Delsarte–Yudin bounds for 81 particles on the sphere S² with the logarithmic repulsion −ln r

N = 81 classical particles lie on the unit sphere in ℝ³, and r is the chord between two. The energy E sums −ln r over all 3240 pairs, and E₀ is its minimum.

Bounds are rounded outwards (lower ones down, upper ones up). Gaps come from the printed bounds.

With t = x·y = 1 − r²/2, a pair has f(t) = −½ ln(2 − 2t). The zonal polynomials of S² are P₁ = t, P₂ = (3t² − 1)/2, P₃ = (5t³ − 3t)/2, P₄ = (35t⁴ − 30t² + 3)/8, P₅ = (63t⁵ − 70t³ + 15t)/8, P₆ = (231t⁶ − 315t⁴ + 105t² − 5)/16, … By the addition theorem, each structure factor S_k = 1 + (2/81) Σ_pairs P_k(t) is a sum of squares. For h = Σ c_k P_k,
E = 3280.5 c₀ − 40.5 h(1) + Σ_pairs (f − h) + 40.5 Σ_(k≥1) c_k S_k,
so E₀ ≥ 3280.5 c₀ − 40.5 h(1) if h ≤ f and c₁, c₂, … ≥ 0.

Where should h touch f? The uniform moments are ⟨t^j⟩ = 0, 1/3, 0, 1/5, 0, 1/7, 0, 1/9, 0, … If S₁ to S_m vanished, a particle's 80 partners would have Σ t^j = 81⟨t^j⟩ − 1 = −1, 26, −1, 76/5, −1, 74/7, −1, 8, −1, … up to j = m. Rule m, the Gauss or Radau quadrature for these sums, puts w partners at each root t of a polynomial. As f's derivatives are nonnegative, its Hermite interpolant there is an h ≤ f. Each has c_k ≥ 0, and proves E₀ ≥ 40.5 Σ w f. The last column is the rule's own 1 + Σ w P_(m+1)(t), which no real configuration can make negative. The table skips some m, and its entries are calculated from the unrounded t and w.
m | polynomial | t (w) | f(t) | lower bound | S_(m+1)
1 | 80t + 1 | −0.013 (80) | −0.3528 | −1144 | −39
2 | (t + 1)(79t − 25) | −1 (19.99), 0.316 (60.01) | −0.6931, −0.1563 | −942 | −43
3 | 77t² + 2t − 25 | −0.583 (39.97), 0.557 (40.03) | −0.5762, 0.06048 | −835 | −29
4 | (t + 1)(125t² − 46t − 25) | −1 (8.88), −0.300 (40.95), 0.668 (30.17) | −0.6931, −0.4776, 0.2041 | −791.8 | −31
5 | 120t³ + 5t² − 70t − 1 | −0.778 (22.18), −0.014 (35.49), 0.750 (22.33) | −0.6343, −0.3537, 0.3475 | −763.9 | −24
7 | 2275t⁴ + 140t³ − 1890t² − 60t + 183 | −0.863 (13.86), −0.351 (25.99), 0.319 (26.01), 0.834 (14.14) | −0.6578, −0.4969, −0.1548, 0.5510 | −739.7 | −20
11 | 3465t⁶ + 462t⁵ − 4515t⁴ − 420t³ + 1435t² + 70t − 65 | −0.934 (6.76), −0.670 (14.24), −0.258 (18.49), 0.208 (18.52), 0.623 (14.42), 0.897 (7.56) | −0.6764, −0.6029, −0.4612, −0.2298, 0.1408, 0.7911 | −726.42 | −14
14 | degree 8 | −1 (1.2), −0.894 (7.09), …, 0.401 (13.76), 0.703 (10.5), 0.910 (6.09) | −0.6931, −0.6658, …, −0.09052, 0.2611, 0.8566 | −724.889 | −6.8
15 | degree 8 | −0.964 (3.67), −0.817 (8.12), …, 0.426 (12.83), 0.711 (10.01), 0.911 (5.98) | −0.6842, −0.6453, …, −0.06871, 0.2746, 0.8615 | −724.817 | 0
The rule for m = 16 is the same. Rule 15 has S₁₇ = 18, S₁₈ = 1.9, S₁₉ = −7.1, S₂₀ = 1.1, S₂₁ = −1.2.

For an explicit h of degree 5, round the nodes to −0.8, −0.8, 0, 0, 0.8, 0.8 (doubled where h is tangent). Calculated unrounded and shown to 4 decimals, f's divided differences are
order 0: −0.6405, −0.6405, −0.3466, −0.3466, 0.4581, 0.4581
order 1: 0.2778, 0.3674, 0.5, 1.0059, 2.5
order 2: 0.112, 0.1658, 0.6324, 1.8676
order 3: 0.0673, 0.2916, 1.5441
order 4: 0.1402, 0.7828
order 5: 0.4016
h = −0.6405 + 0.2778(t + 0.8) + 0.112(t + 0.8)² + 0.0673(t + 0.8)²t + 0.1402(t + 0.8)²t² + 0.4016(t + 0.8)²t²(t − 0.8)
= −0.3466 + 0.5t + 0.1037t² + 0.0346t³ + 0.4615t⁴ + 0.4016t⁵
= −0.2197 + 0.6929 P₁ + 0.3329 P₂ + 0.1923 P₃ + 0.1055 P₄ + 0.051 P₅.
Here f − h = (t + 0.8)²t²(t − 0.8)² f⁽⁶⁾(ξ)/720 ≥ 0, h(1) = 1.155 and E₀ ≥ −768.

Rule 15 violates S₁₉ ≥ 0. Linear programs go further, with h ≤ f proved in interval arithmetic.
degree | k > 15 held at S_k ≈ 0 | nearest shells t (w) with w ≥ 0.01, uncertified | lower bound | next S_k ≤ −0.002 (k ≤ 40) | seconds
19 | 19 | 0.433 (12.49), 0.713 (9.91), 0.911 (5.96) | −724.808 | S₂₀ = −4.9 | 0.06
20 | 19, 20 | 0.436 (12.23), 0.713 (9.86), 0.911 (5.96) | −724.806 | S₂₁ = −7.5 | 0.06
21 | 19, 20, 21 | 0.459 (10.22), 0.716 (9.62), 0.911 (5.93) | −724.794 | S₂₂ = −4.8 | 0.06
22 | 18, 19, 20, 21, 22 | 0.484 (7.72), 0.718 (9.44), 0.911 (5.92) | −724.788 | S₂₃ = −7.9 | 0.06
40 | 18, 19, 20, 21, 22, 23, 24, 25, 26, 27, 31, 33, 35, 36, 37, 38, 39 | 0.663 (5.38), 0.745 (5.39), 0.912 (5.81) | −724.756 | – | 0.1

The best of 1000 numerical descents has, numerically, the point group C2, 41 kinds of site and the Delaunay coordinations 5 (×12), 6 (×69), with t from −1 to 0.928. Its verified energy gives −724.756 ≤ E₀ ≤ −724.604. Random positions average −625.80, so the correlation energy (the amount that the upper bound saves) is 98.80. Relative to the correlation energy, the gap is 424% at degree 1, 220% at 2, 112% at 3, 68% at 4, 40% at 5, 15% at 7, 1.8% at 11, 0.29% at 14, 0.22% at 15, 0.21% at 19, 0.20% at 20, 0.19% at 21, 0.19% at 22 and 0.15% at 40.

Of the remaining gap of 0.152, Σ (f − h) supplies 44.1% (all shares are uncertified, and from unrounded values). Here the trial's pairs are assigned to the relaxed optimum's nearest shell in t, for the first 7 of 17:
r | partners, relaxed | partners, trial | share of gap
0.420 | 5.81 | 5.95 | 39.5%
0.715 | 5.39 | 5.01 | 3.0%
0.821 | 5.38 | 6.05 | 0.7%
1.059 | 9.45 | 8.79 | 0.4%
1.184 | 4.68 | 5.11 | under 0.1%
1.338 | 4.81 | 4.59 | under 0.1%
1.383 | 6.92 | 6.64 | under 0.1%
The S_k supply 55.9%, with 24.5% from those that the next table leaves out. Forbidding P_k at degree 40 adds the last column to the relative gap. A 0 means zero within the solvers' tolerance.
k | c_k | relaxed S_k | trial S_k | share of gap | loss
1 | 0.732 | 0 | 0 | 0% | 1200%
2 | 0.387 | 0 | 6.0×10⁻⁶ | 0.1% | 358%
12 | 0.00693 | 0 | 0.040 | 7.4% | 1.4%
13 | 0.00349 | 0 | 0.054 | 5.0% | 0.70%
14 | 0.00143 | 0 | 0.089 | 3.4% | 0.27%
15 | 0.000389 | 0 | 0.55 | 5.8% | 0.056%
16 | 0 | 5.1 | 6.9 | 0% | 0
17 | 0 | 9.2 | 4.3 | 0% | 0
18 | 0.000157 | 0 | 1.0 | 4.4% | 0.0056%
19 | 0.000346 | 0 | 0.57 | 5.3% | 0.032%

No slack term can exceed the gap, so a ground state has every r ≥ 0.2 (by interval bounds on the last f − h; the trial's least is 0.380) and S₁ ≤ 0.152/(40.5c₁) ≤ 0.0052, or |Σx| ≤ 0.65.